Heat-bath dynamics of the Blume–Emery–Griffiths chain

Each site of an infinite chain has a spin +, 0 or −. A configuration's weight has a factor 2 for each bond ++ or −−, 1/4 for each bond +− or −+, 2 for each spin 0 and 2 for each spin +. At rate 1 each site is redrawn given all the others. Bound the generator's gap Δ in equilibrium.

All bounds are rounded outwards (lower ones down, upper ones up). The percentage width comes from the printed bounds, as does the percentage after “at least”, which is rounded down.

Minus the generator is H = Σhᵢ, with projectors hᵢ = 1 − (conditional average over site i). In each context, with a dot for that site, the odds of +:0:− are
128:32:1 in +·+
16:8:1 in +·0 0·+
2:4:1 in +·− −·+
2:2:1 in 0·0
1:4:4 in 0·− −·0
1:16:32 in −·−

Path coupling gives Δ ≥ κ if a one-site difference between two copies always heals faster, by κ, than it spreads. The difference heals at rate 1, and spreads at the total variation by which it shifts a neighbour's law. When the site beyond is +, 0, −, that is:
difference | either side | worst total
+/0 | 624/4025, 6/25, 19/63 | 38/63
+/− | 82/161, 119/225, 25/49 | 238/225
0/− | 62/175, 13/45, 92/441 | 124/175
So κ = 1 − 238/225 = −13/225, which fails.

On 2 free sites (in parentheses) between fixed ones, the slowest blocks of H are
+(++,+0,+−,0+,00,0−,−+,−0,−−)0 (and 1 more with this spectrum): eigenvalues 0, 0.642, 0.980, 1.02, 1.36, …
+(++,+0,+−,0+,00,0−,−+,−0,−−)− (and 1 more with this spectrum): eigenvalues 0, 0.602, 0.985, 1.02, 1.40, …
0(++,+0,+−,0+,00,0−,−+,−0,−−)0: [[162,−72,−9,−72,0,0,−9,0,0], [−144,288,−9,0,−90,0,0,−45,0], [−144,−72,416,0,0,−100,0,0,−100], [−144,0,0,288,−90,−45,−9,0,0], [0,−90,0,−90,270,−45,0,−45,0], [0,0,−25,−90,−90,305,0,0,−100], [−144,0,0,−72,0,0,416,−100,−100], [0,−90,0,0,−90,0,−25,305,−100], [0,0,−25,0,0,−100,−25,−100,250]]/225, characteristic polynomial x(x − 2)⁴(1125x² − 1705x + 594)(1125x² − 2795x + 1684), eigenvalues 0, 0.543, 0.973, 1.03, 1.46, …
0(++,+0,+−,0+,00,0−,−+,−0,−−)− (and 1 more with this spectrum): eigenvalues 0, 0.560, 0.976, 1.02, 1.44, …

A short certificate, checked exactly, is M = {h₁,h₂} + ΣᵢΣ_P aᵢ(P) Pᵢ ≥ 0, where h = ΣP, with one projector P for each context:
context | a₁, a₂ | 1 − Σa
+·+, −·0 | 0.4, 0.46 | 0.14
+·0, +·− | 0.35, 0.51 | 0.14
0·+, −·+ | 0.5, 0.36 | 0.14
0·0 | 0.43, 0.43 | 0.14
0·− | 0.46, 0.4 | 0.14
−·− | 0.45, 0.41 | 0.14
The anticommutators have total weight 1 at distance 1, as in H², and farther terms commute and have products ≥ 0. So the translates of M add up to at most H² − 0.14H, and Δ ≥ 0.14.

The transfer matrix on +, 0, − is [[16,8,1], [8,8,4], [2,8,8]]/4. From 8x³ − 64x² + 111x − 14 = 0 its top eigenvalue is 5.562, with left vector (1, 0.7134, 0.2705) and right (1, 0.7134, 0.5409). Unrounded, these give P(++) = 0.435, P(+0) = 0.155, P(+−) = 0.0147, P(0+) = 0.155, P(00) = 0.111, P(0−) = 0.0419, P(−+) = 0.0147, P(−0) = 0.0419, P(−−) = 0.0318, which add up to 1 before rounding.

Upper bounds. A test function Σₓe^(ikx)uₓ gives Δ ≤ f/S, its Dirichlet form over its variance, per site. Below, [w] is 1 where the string w occurs and 0 elsewhere. For u = spin at k = 0, f sums probability × rate × |change|² over one direction of each move that contributes: +(0→+)+ 0.0781 × 128/161 × 1; +(0→+)0 0.0557 × 16/25 × 1; +(0→+)− 0.0211 × 2/7 × 1; +(−→+)+ 0.00244 × 128/161 × 4; +(−→+)0 0.00697 × 16/25 × 4; +(−→+)− 0.00528 × 2/7 × 4; +(−→0)+ 0.00244 × 32/161 × 1; +(−→0)0 0.00697 × 8/25 × 1; +(−→0)− 0.00528 × 4/7 × 1; 0(0→+)+ 0.0557 × 16/25 × 1; 0(0→+)0 0.0398 × 2/5 × 1; 0(0→+)− 0.0151 × 1/9 × 1; 0(−→+)+ 0.00697 × 16/25 × 4; 0(−→+)0 0.0199 × 2/5 × 4; 0(−→+)− 0.0151 × 1/9 × 4; 0(−→0)+ 0.00697 × 8/25 × 1; 0(−→0)0 0.0199 × 2/5 × 1; 0(−→0)− 0.0151 × 4/9 × 1; −(0→+)+ 0.0211 × 2/7 × 1; −(0→+)0 0.0151 × 1/9 × 1; −(0→+)− 0.00571 × 1/49 × 1; −(−→+)+ 0.00528 × 2/7 × 4; −(−→+)0 0.0151 × 1/9 × 4; −(−→+)− 0.0114 × 1/49 × 4; −(−→0)+ 0.00528 × 4/7 × 1; −(−→0)0 0.0151 × 4/9 × 1; −(−→0)− 0.0114 × 16/49 × 1. S is the Fourier sum of the covariances at all distances, and both come from unrounded values. The best few distinct bounds from each length of string, with k the best multiple of π/2 or π/3 for each u:
u | mean | covariance at distance 0, 1, … | k | S | f | Δ ≤
spin | 0.516 | 0.427, 0.171, 0.0706 | 0 | 1.01 | 0.303 | 0.300
[+] | 0.604 | 0.239, 0.0695, 0.0280 | 0 | 0.4737 | 0.1903 | 0.402
[−] | 0.0884 | 0.0806, 0.0240, 0.00969 | 0 | 0.1615 | 0.06147 | 0.381
[+] − [0] | 0.297 | 0.824, 0.147, 0.0561 | 0 | 1.31 | 0.721 | 0.551
[++] | 0.435 | 0.246, 0.124, 0.0359 | 0 | 0.6144 | 0.3515 | 0.573
[−−] | 0.0318 | 0.0308, 0.0104, 0.00310 | 0 | 0.0621 | 0.0417 | 0.672
[+++] | 0.312 | 0.215, 0.127, 0.0640 | 0 | 0.6597 | 0.4752 | 0.721
[−−−] | 0.0114 | 0.0113, 0.00398, 0.00135 | 0 | 0.02330 | 0.02282 | 0.980
Optimizing u on 2, 3, 4, 5 sites (6, 18, 54, 162 parameters, 0.2 s) gives Δ ≤ 0.287, 0.282, 0.281, 0.281 at k = 0.

Lower bounds. Let εₘ be the least nonzero level of m consecutive terms with the worst fixed boundary. Terms more than 1 apart commute, so their products are ≥ 0, and ‖h‖ ≤ 1. Squaring the block and adding its translates, as Knabe did, then gives Δ ≥ (mεₘ − 1)/(m − 1). Gosset and Mozgunov's weights j(m + 1 − j) on the terms give (35/32)(ε₅ − 1/7) at m = 5. More flexibly, a semidefinite program makes Σᵢⱼhᵢhⱼ/(m − |i − j|) − γΣhᵢ/m + Y⊗1 − 1⊗Y ≥ 0 on the block, where Y acts on the excited states of m − 1 terms, within each class of strings that they connect. Over all translates Y cancels and only distant products are missing, so H² ≥ γH and Δ ≥ γ.
m | largest matrix | εₘ ≥ | that boundary | Knabe | Gosset–Mozgunov | unknowns in Y | γ | seconds
2 | 9 | 0.5427 | 0…0 | 0.0854 | 0.0854 | 27 | 0.165 | 0.05
3 | 27 | 0.4087 | 0…− | 0.113 | 0.150 | 324 | 0.241 | 0.2
4 | 81 | 0.3460 | −…− | 0.128 | 0.173 | 3159 | 0.268 | 9
5 | 243 | 0.3100 | −…− | 11/80 | 0.182 | – | not run | 0.3

What mattered at m = 3. Each version of that inequality is limited by a worst block state (uncertified), whose products at distance 0, 1, … add up to about the best γ, in units of its energy. With Y = 0 it has 25, 50, 25% of its energy on successive terms (averaged over degenerate states), whereas Y forces equal shares.
version | % of its energy in the leading contexts | products by distance | γ
Y = 0 | 0·0: 27, 0·−: 15, −·0: 15, +·0: 9, the rest: 34 | 1.000, −0.888, 0.004 | 0.116
no products beyond distance 1 | 0·0: 26, 0·−: 13, −·0: 13, +·0: 11, the rest: 37 | 1.000, −0.797 | 0.203
full | 0·0: 23, +·0: 13, 0·+: 13, 0·−: 12, the rest: 39 | 1.000, −0.775, 0.016 | 0.241

So 0.268 ≤ Δ ≤ 0.281, a width of 4.6% of the upper bound. The level ε₅ exceeds Δ by at least 10%.